The 3pπ level of AlH¹³⁺ at R = 0.8 bohr

An electron in ℝ³ has H = −½Δ − 13/r_A − 1/r_B in atomic units, with A and B fixed 0.8 apart. In ξ = (r_A+r_B)/0.8 and η = (r_B−r_A)/0.8, 3pπ has axial angular momentum m = 1, one node in ξ and no node in η. We enclose the 3pπ eigenvalue E.

Bounds are rounded outwards (lower ones down, upper ones up). Gaps and percentages come from the printed numbers, unless stated otherwise.

At R = 0 the level is the 3p state of charge 14, at −98/9. At large R, 3pπ becomes A's n = 3 parabolic state with n₁ = 1, n₂ = 0, at −169/18.

With E = −(25/8)p², 2r_Ar_B(H−E) splits into
X = −∂(ξ²−1)∂ + 1/(ξ²−1) + p²(ξ²−1) − 11.2ξ on ξ > 1 and Y = −∂(1−η²)∂ + 1/(1−η²) + p²(1−η²) − 9.6η on |η| < 1.
Let α be X's second eigenvalue, and β Y's lowest. Both grow with p, and they cancel at the p of 3pπ. So any p and λ with α ≥ λ ≥ −β prove E ≥ −(25/8)p², and the reverse inequalities prove the reverse.

For a lower bound take p = 1.83 and λ = −0.3, and put ν = 11.2/2p = 560/183 and x = 3.66(ξ−1). Expand in Laguerre functions, f = √x e^(−x/2) Σ cₖLₖ⁽¹⁾(x), whose squared norms go as the binomials C(k+1,1). X is the diagonal 7.32(k+1) − ν(ν−1) − 11.2, plus D†D with D = x d/dx + x/2 − 377/183, minus 1.83/(x+7.32). D†D is a sum of squares that link neighbouring k. The last term is −1/4 plus more squares, since f²x/(x+7.32) is the minimum of (f−d)² + xd²/7.32 over a second series d with coefficients dₖ. Dropping the squares that reach k ≥ 3 can only lower X + 0.3. It leaves a diagonal tail ≥ 11.8 and this form, exact in the proof and rounded here:
−10.13c₀² − 5.628c₁² + 13.52c₂² + (1.560c₀ + 2c₁)² + 2(0.5601c₁ + 3c₂)² + 0.25(c₀ − d₀)² + 0.5(c₁ − d₁)² + 0.75(c₂ − d₂)² + 0.06831(d₀ − d₁)² + 0.2049(d₁ − d₂)².
Gaussian elimination, here and below on the exact form, gives the pivots 0.318 (d₀), −7.65 (c₀), 0.759 (d₁), 0.413 (c₁), 0.852 (d₂), 4.77 (c₂). Each negative one counts an eigenvalue under λ, and with one negative pivot, α ≥ −0.3.

On series Σ (2l+1)uₗPₗ⁽¹⁾(η) of associated Legendre functions, Y − 0.3 has the form Σ C(l+1,2)[(2l+1)(l²+l−9.9)uₗ² + 9.6(l+2)(uₗ−uₗ₊₁)² + 3.3489(l+2)(l+3)(uₗ−uₗ₊₂)²/(2l+3)]. Dropping the squares that reach l ≥ 5 leaves a tail ≥ 20.1 and this symmetric 4×4 band matrix:
l | diagonal | to l+1 | to l+2 | pivot
1 | 13.14 | −28.8 | −8.037 | 13.1
2 | 114.2 | −115.2 | −28.70 | 51.1
3 | 499.4 | −288 | – | 149
4 | 1226 | – | – | 327
With no negative pivot, β ≥ 0.3 and E ≥ −(25/8)(1.83)² ≥ −10.47.

For an upper bound keep every square, but set the coefficients with k ≥ 3 or l ≥ 5 to zero, which can only raise α and β. At p = 1.8, λ = −0.65 and ν = 28/9, X + 0.65 gives
−10.17c₀² − 5.936c₁² + 12.70c₂² + (1.611c₀ + 2c₁)² + 2(0.6111c₁ + 3c₂)² + 3(−0.3889c₂)² + 0.25(c₀ − d₀)² + 0.5(c₁ − d₁)² + 0.75(c₂ − d₂)² + 0.06944(d₀ − d₁)² + 0.2083(d₁ − d₂)² + 0.4167d₂²,
with pivots 0.319 (d₀), −7.52 (c₀), 0.763 (d₁), 0.333 (c₁), 1.26 (d₂), −8.97 (c₂), so α < −0.65. Y − 0.65 gives Σ C(l+1,2)[(2l+1)(l²+l−10.25)uₗ² + 9.6(l+2)(uₗ−uₗ₊₁)² + 3.24(l+2)(l+3)(uₗ−uₗ₊₂)²/(2l+3)], which is about −74 at (u₁, u₂, u₃, u₄) = (36, 14, 4, 1). So β < 0.65 and E < −10.12.

Keeping N Laguerre and L Legendre terms, and tuning p, gives these bounds on E. The spreads are the distances between the two bounds on α, and on β, at the true p.
N | L | α spread | β spread | lower | upper | gap/(−E) | time
0 | 0 | – | – | −22.3 | none | – | 6 ms
3 | 2 | 0.003 | 6 | −15.2 | −9.5 | 56% | 8 ms
3 | 4 | 0.003 | 0.3 | −10.36 | −10.16 | 2.0% | 8 ms
3 | 6 | 0.003 | 0.0008 | −10.1801 | −10.1772 | 0.028% | 9 ms
4 | 8 | 0.0001 | 6×10⁻⁷ | −10.178275 | −10.178189 | 0.00084% | 8 ms
5 | 8 | 8×10⁻⁶ | 6×10⁻⁷ | −10.1782274 | −10.1782215 | 5.8×10⁻⁵% | 9 ms
6 | 8 | 7×10⁻⁷ | 6×10⁻⁷ | −10.17822441 | −10.17822351 | 8.8×10⁻⁶% | 10 ms
The first row, with no squares, solves 8p + 5.6/p − 31.36/p² = 19.05. With long cuts but one whole group of squares omitted, the bound is −14.6 without 9.6(1−η) (43% too low), −12.1 without D†D (19% too low), −11.9 without p²(1−η²) (17% too low) and −10.228 without the differences of the dₖ (0.49% too low).

Uncertified, the eigenfunctions of X and Y for 3pπ have ⟨ξ⟩ = 2.029, ⟨ξ²⟩ = 4.909, ⟨η⟩ = 0.602 and ⟨η²⟩ = 0.433. So ⟨1/r_A⟩ = (5/2)(2.029 + 0.602)/(4.909 − 0.433) = 1.47, ⟨1/r_B⟩ = (5/2)(2.029 − 0.602)/(4.909 − 0.433) = 0.797. Their unrounded values give ⟨−½Δ⟩ = 9.72 and, by the virial theorem, dE/dR = 0.57.

Changing the number of η nodes from 0, cuts that reach a gap of 0.01% before rounding give:
level | ξ, η nodes | p | N | L | E
3pπ | 1, 0 | 1.8 | 4 | 6 | [−10.179, −10.178]
4dπ | 1, 1 | 1.4 | 4 | 7 | [−6.0315, −6.0312]
5fπ | 1, 2 | 1.1 | 5 | 7 | [−3.9608, −3.9605]
6gπ | 1, 3 | 0.94 | 6 | 8 | [−2.7410, −2.7408]
7hπ | 1, 4 | 0.80 | 7 | 8 | [−2.0069, −2.0067]